Nine impenetrable particles of unequal masses

Point particles of masses 4, 2, 1, 4, 4, 4, 1, 2 and 4 keep that order in a hard box of length 1. H = −Σ(1/mᵢ)∂ᵢ², and ψ vanishes at every contact, so this is a billiard in a 9-simplex. Bound its ground energy E, in units of π².

Bounds are rounded outwards (lower ones down, upper ones up). Percentages come from the printed bounds.

Equal masses m are free fermions with E = 285/m, and adding mass lowers E, so 285/4 ≤ E ≤ 285.

Let s₀, …, s₉ be the gaps. Their product φ is positive, and its local energy Hφ/φ, whose minimum is a lower bound (Barta), is 1/(2s₀s₁) + 1/(s₁s₂) + 2/(s₂s₃) + 1/(2s₃s₄) + 1/(2s₄s₅) + 1/(2s₅s₆) + 2/(s₆s₇) + 1/(s₇s₈) + 1/(2s₈s₉). Apply AM–GM with the weights (5, 5, 8, 3, 5, 3, 8, 5, 5)/47. The resulting monomial is least at s = (5, 10, 13, 11, 8, 8, 11, 13, 10, 5)/94, so π²E ≥ 8×47³/(5¹⁰·8³²·10³⁰·11²²·12⁶·13²⁶·20¹⁵)^(1/47), or E ≥ 73.54.

Dropping the kinetic energy of every (k + 1)-th particle turns it into a wall that may stand anywhere. A block between walls costs e/length², and by Hölder the blocks together cost at least (Σ∛e)³. Unequal blocks are triangles and tetrahedra, certified by finite elements. Their e and all cube roots are rounded down.

k | frozen particles | blocks' masses and e | cost
1 | 1, 3, 5, 7, 9 | (2) 1/2; (4) 1/4; (4) 1/4; (2) 1/2 | (0.793 + 0.629 + 0.629 + 0.793)³ ≥ 23.00
1 | 2, 4, 6, 8 | (4) 1/4; (1) 1; (4) 1/4; (1) 1; (4) 1/4 | (0.629 + 1 + 0.629 + 1 + 0.629)³ ≥ 58.72
2 | 1, 4, 7 | (2, 1) 3.643; (4, 4) 5/4; (2, 4) 1.821 | (1.538 + 1.077 + 1.221)³ ≥ 56.44
2 | 2, 5, 8 | (4) 1/4; (1, 4) 2.812; (4, 1) 2.812; (4) 1/4 | (0.629 + 1.411 + 1.411 + 0.629)³ ≥ 67.91
2 | 3, 6, 9 | (4, 2) 1.821; (4, 4) 5/4; (1, 2) 3.643 | (1.221 + 1.077 + 1.538)³ ≥ 56.44
3 | 1, 5, 9 | (2, 1, 4) 7.369; (4, 1, 2) 7.369 | (1.945 + 1.945)³ ≥ 58.86
3 | 2, 6 | (4) 1/4; (1, 4, 4) 6.327; (1, 2, 4) 7.518 | (0.629 + 1.849 + 1.958)³ ≥ 87.29
3 | 3, 7 | (4, 2) 1.821; (4, 4, 4) 7/2; (2, 4) 1.821 | (1.221 + 1.518 + 1.221)³ ≥ 62.09
3 | 4, 8 | (4, 2, 1) 7.518; (4, 4, 1) 6.327; (4) 1/4 | (1.958 + 1.849 + 0.629)³ ≥ 87.29

Each particle moves in k of its k + 1 rows, so E ≥ 23.00 + 58.72 ≥ 81.72, E ≥ (56.44 + 67.91 + 56.44)/2 ≥ 90.39 and E ≥ (58.86 + 87.29 + 62.09 + 87.29)/3 ≥ 98.51. From above, try Πsᵃ, with a power a for each gap.

gap | adjacent Σ1/m | a | Σ(1/m)/(2a − 1) | mean s
s₀ | 1/4 | 1 | 1/4 | 3/39 = 0.077
s₁ | 1/4 + 1/2 = 3/4 | 3/2 | 3/8 | 4/39 = 0.103
s₂ | 1/2 + 1 = 3/2 | 7/4 | 3/5 | 4.5/39 = 0.115
s₃ | 1 + 1/4 = 5/4 | 7/4 | 1/2 | 4.5/39 = 0.115
s₄ | 1/4 + 1/4 = 1/2 | 5/4 | 1/3 | 3.5/39 = 0.090
s₅ | 1/4 + 1/4 = 1/2 | 5/4 | 1/3 | 3.5/39 = 0.090
s₆ | 1/4 + 1 = 5/4 | 7/4 | 1/2 | 4.5/39 = 0.115
s₇ | 1 + 1/2 = 3/2 | 7/4 | 3/5 | 4.5/39 = 0.115
s₈ | 1/2 + 1/4 = 3/4 | 3/2 | 3/8 | 4/39 = 0.103
s₉ | 1/4 | 1 | 1/4 | 3/39 = 0.077

With Σ(2a + 1) = 39 and the fourth column's sum, Dirichlet's integral gives π²E ≤ 38×37×(247/60)/4. A polynomial factor improves on it:

degree | terms | E ≤ | excess over 98.51 | time
0 | 1 | 146.7 | 49% | 7 ms
1 | 10 | 144.9 | 47% | 8 ms
2 | 55 | 133.7 | 36% | 10 ms
3 | 220 | 130.7 | 33% | 0.1 s

So 98.51 ≤ E ≤ 130.7, where the lower bound is that of k = 3. The last trial state has the mean gaps (0.071, 0.100, 0.124, 0.118, 0.087, 0.087, 0.118, 0.124, 0.100, 0.071).